Charge transfer with five strictly correlated electrons on 9 sites of a simple cubic lattice

A finite lattice model has five electrons, at most one per site. The sites are A (0,0,0), B (1,1,0), C (2,1,0), D (5,0,0), E (5,0,1), F (5,1,1), G (5,0,2), H (5,1,2), J (5,1,3). The softened Coulomb pair energy 200/√(r² + 2) is rounded to w = 115, 100, 82, 76, 58, 55, 52, 50, 46, 45, 43, 42, 38, 38, 37, 36, 35, 33 at squared distances r² = 1, 2, 4, 5, 10, 11, 13, 14, 17, 18, 20, 21, 25, 26, 27, 29, 30, 35. For 0 ≤ x ≤ 0.5 the mean occupations are ρ = A 0.5 + x, B 0.2 + x, C 0.6 − x, D 1 − x, E 0.6, F 1 − x, G 0.2 + x, H 0.5, J 0.4. A plan is a mixture of configurations (lists of occupied sites) with these means, and V(x) is the least mean repulsion of any plan.

The pair energies are
    B   C  D   E   F   G   H   J
A 100  76 38  38  37  36  35  33
B     115 46  45  46  42  43  38
C         58  55  58  50  52  45
D            115 100  82  76  58
E                115 115 100  76
F                    100 115  82
G                        115 100
H                            115

Lower bounds. For a potential u on the sites, let c be the least of repulsion minus summed u over the 126 configurations. Averaging over a plan gives V(x) ≥ c + Σ u_i ρ_i(x), a line of slope u_A + u_B + u_G − u_C − u_D − u_F. Each u below is optimal at the stated x, and a configuration that attains c is in brackets.
1. At x = 0, u = (0, 31, 72, 160, 196, 198, 161, 171, 92) has c = 643 − 599 = 44 (ACDEH) and Σuρ = 679.5 − 238x, so V ≥ 723.5 − 238x.
2. At x = 0.5, u = (0, 28, 31, 107, 163, 145, 140, 140, 76) has c = 636 − 438 = 198 (ABDEH) and Σuρ = 502.4 − 115x, so V ≥ 700.4 − 115x.
3. Lines 1 and 2 cross at x ≈ 0.19, where u = (0, 29, 37, 117, 154, 155, 127, 136, 67) has c = 627 − 428 = 199 (ABDFG) and Σuρ = 512.6 − 153x, so V ≥ 711.6 − 153x.
4. Lines 1 and 3 cross at x = 0.14, where u = (0, 29, 68, 148, 184, 186, 157, 167, 98) has c = 643 − 567 = 76 (ACDEH) and Σuρ = 645.1 − 216x, so V ≥ 721.1 − 216x.
5. Lines 2 and 3 cross at x ≈ 0.29, where u = (0, 28, 35, 114, 160, 152, 134, 135, 67) has c = 636 − 437 = 199 (ABDEH) and Σuρ = 509.7 − 139x, so V ≥ 708.7 − 139x.
6. Lines 1 and 4 cross at x ≈ 0.11, where u = (0, 29, 70, 152, 188, 190, 159, 169, 98) has c = 643 − 579 = 64 (ACDEH) and Σuρ = 658.1 − 224x, so V ≥ 722.1 − 224x.
7. Lines 3 and 4 cross at x ≈ 0.15, where u = (0, 29, 38, 118, 154, 156, 127, 137, 68) has c = 636 − 440 = 196 (ABDFH) and Σuρ = 516.1 − 156x, so V ≥ 712.1 − 156x.
8. Lines 3 and 5 cross at x ≈ 0.21, where u = (0, 29, 36, 116, 162, 154, 135, 136, 67) has c = 636 − 443 = 193 (ABDEH) and Σuρ = 516.4 − 142x, so V ≥ 709.4 − 142x.
9. Lines 2 and 5 cross at x ≈ 0.35, where u = (0, 28, 35, 111, 165, 149, 140, 141, 75) has c = 636 − 445 = 191 (ABDEH) and Σuρ = 514.1 − 127x, so V ≥ 705.1 − 127x.
10. Lines 2 and 9 cross at x ≈ 0.39, where u = (0, 28, 33, 107, 161, 145, 138, 138, 74) has c = 636 − 434 = 202 (ABDEH) and Σuρ = 500.2 − 119x, so V ≥ 702.2 − 119x.
11. Lines 9 and 10 cross at x ≈ 0.36, where u = (0, 28, 34, 109, 163, 147, 139, 139, 74) has c = 636 − 439 = 197 (ABDEH) and Σuρ = 506.7 − 123x, so V ≥ 703.7 − 123x.

Upper bounds. At both ends, and wherever the highest line changes, a plan attains it:
x = 0: 0.3 CDEFJ + 0.2 ACDFH + 0.2 ADEFH + 0.1 ACDFG + 0.1 BDEFJ + 0.1 BDFGH costs 0.3·762 + 0.2·645 + 0.2·769 + 0.1·635 + 0.1·721 + 0.1·765 = 723.5.
Lines 1 and 6, x = 1.4/14 = 0.1: 0.3 BDEFJ + 0.2 ADFGH + 0.1 ACDEH + 0.1 ACDFG + 0.1 ACDFH + 0.1 ACEFH + 0.1 CDEFJ costs 0.3·721 + 0.2·734 + 0.1·643 + 0.1·635 + 0.1·645 + 0.1·681 + 0.1·762 = 699.7.
Lines 6 and 4, x = 1/8 = 0.125: 0.325 BDEFJ + 0.175 ADFGH + 0.125 ACDEH + 0.125 ACEFH + 0.1 ACDFG + 0.075 ACDFH + 0.05 CDFGJ + 0.025 ADEFJ costs 0.325·721 + 0.175·734 + 0.125·643 + 0.125·681 + 0.1·635 + 0.075·645 + 0.05·733 + 0.025·692 = 694.1.
Lines 4 and 7, x = 9/60 = 0.15: 0.25 BDEFJ + 0.15 ACDEH + 0.15 ACEFH + 0.15 ADFGH + 0.1 ACDFG + 0.1 BDFGJ + 0.05 ACDFH + 0.05 ADEFJ costs 0.25·721 + 0.15·643 + 0.15·681 + 0.15·734 + 0.1·635 + 0.1·694 + 0.05·645 + 0.05·692 = 688.7.
Lines 7 and 3, x = 0.5/3 = 1/6: 0.2 BDEFJ + 1/6 ACDEH + 1/6 ACEFH + 2/15 ADFGH + 2/15 BDFGJ + 0.1 ACDFG + 1/15 ADEFJ + 1/30 ABDFH costs 0.2·721 + (1/6)·643 + (1/6)·681 + (2/15)·734 + (2/15)·694 + 0.1·635 + (1/15)·692 + (1/30)·636 = 686.1.
Lines 3 and 8, x = 2.2/11 = 0.2: 0.2 ACDEH + 0.2 ACEFH + 0.2 BDFGJ + 0.1 ABDFG + 0.1 ADEFJ + 0.1 ADFGH + 0.1 BDEFJ costs 0.2·643 + 0.2·681 + 0.2·694 + 0.1·627 + 0.1·692 + 0.1·734 + 0.1·721 = 681.
Lines 8 and 5, x = 0.7/3 = 7/30: 4/15 BDFGJ + 0.2 ACEFH + 2/15 ACDEH + 2/15 ADEFJ + 0.1 ABDEH + 1/15 ABDFG + 1/15 ADFGH + 1/30 ACEFG costs (4/15)·694 + 0.2·681 + (2/15)·643 + (2/15)·692 + 0.1·636 + (1/15)·627 + (1/15)·734 + (1/30)·680 = 10144/15.
Lines 5 and 9, x = 3.6/12 = 0.3: 0.3 ABDEH + 0.2 ACEFH + 0.2 ADFGJ + 0.2 BDFGJ + 0.1 ACEFG costs 0.3·636 + 0.2·681 + 0.2·666 + 0.2·694 + 0.1·680 = 667.
Lines 9 and 11, x = 1.4/4 = 0.35: 0.25 ABDEH + 0.2 ADFGJ + 0.15 ABEFH + 0.15 BDFGJ + 0.1 ACEFG + 0.05 ACDGH + 0.05 ACEFJ + 0.05 ACEGH costs 0.25·636 + 0.2·666 + 0.15·674 + 0.15·694 + 0.1·680 + 0.05·618 + 0.05·615 + 0.05·672 = 660.65.
Lines 11 and 10, x = 1.5/4 = 0.375: 0.225 ABDEH + 0.2 ADFGJ + 0.125 ABEFH + 0.125 BDFGJ + 0.1 ABEFG + 0.075 ACDGH + 0.075 ACEFJ + 0.075 ACEGH costs 0.225·636 + 0.2·666 + 0.125·674 + 0.125·694 + 0.1·674 + 0.075·618 + 0.075·615 + 0.075·672 = 657.575.
Lines 10 and 2, x = 1.8/4 = 0.45: 0.2 ADFGJ + 0.15 ABDEH + 0.15 ABDGH + 0.15 ABEFJ + 0.15 ACEGH + 0.1 ABEFG + 0.05 ABEFH + 0.05 BDFGJ costs 0.2·666 + 0.15·636 + 0.15·613 + 0.15·610 + 0.15·672 + 0.1·674 + 0.05·674 + 0.05·694 = 648.65.
x = 0.5: 0.2 ABDGH + 0.2 ABEFJ + 0.2 ADFGJ + 0.1 ABDEH + 0.1 ABEFG + 0.1 ABEGH + 0.1 ACEGH costs 0.2·613 + 0.2·610 + 0.2·666 + 0.1·636 + 0.1·674 + 0.1·669 + 0.1·672 = 642.9.
Mixing neighbouring plans attains it in between, so V is exact throughout. Its greatest sag below its end-to-end chord is 10.62, and relative to that the largest gap was 38% with 2 lines, 12% with 3 or 4, 5.2% with 5 to 8, 2.2% with 9 and 0.47% with 10.

At a kink two potentials are optimal, so their difference stops a combination of counts n from fluctuating:
x | slope | in every optimal plan
0.1 | −238 → −224 | 4n(J) + n(A) − 3n(DEF) = −5, and also n(AJ) = 1
0.125 | −224 → −216 | 2n(ABJ) + n(CGH) = 4
0.15 | −216 → −156 | n(AB) = 1
1/6 | −156 → −153 | n(ABEG) = 2
0.2 | −153 → −142 | 8n(EG) − n(CDF) = 6
7/30 | −142 → −139 | n(AJ) − n(DEF) = −1
0.3 | −139 → −127 | 8n(J) + 6n(GH) + 5n(E) − 3n(DF) = 8, and also n(GH) = 1
0.35 | −127 → −123 | 2n(AB) + n(CGJ) = 4
0.375 | −123 → −119 | 2n(ABJ) + n(CGH) = 5
0.45 | −119 → −115 | n(EGHJ) − n(C) = 2
For any bias b between −216 and −156, V(x) − bx is least at x = 0.15.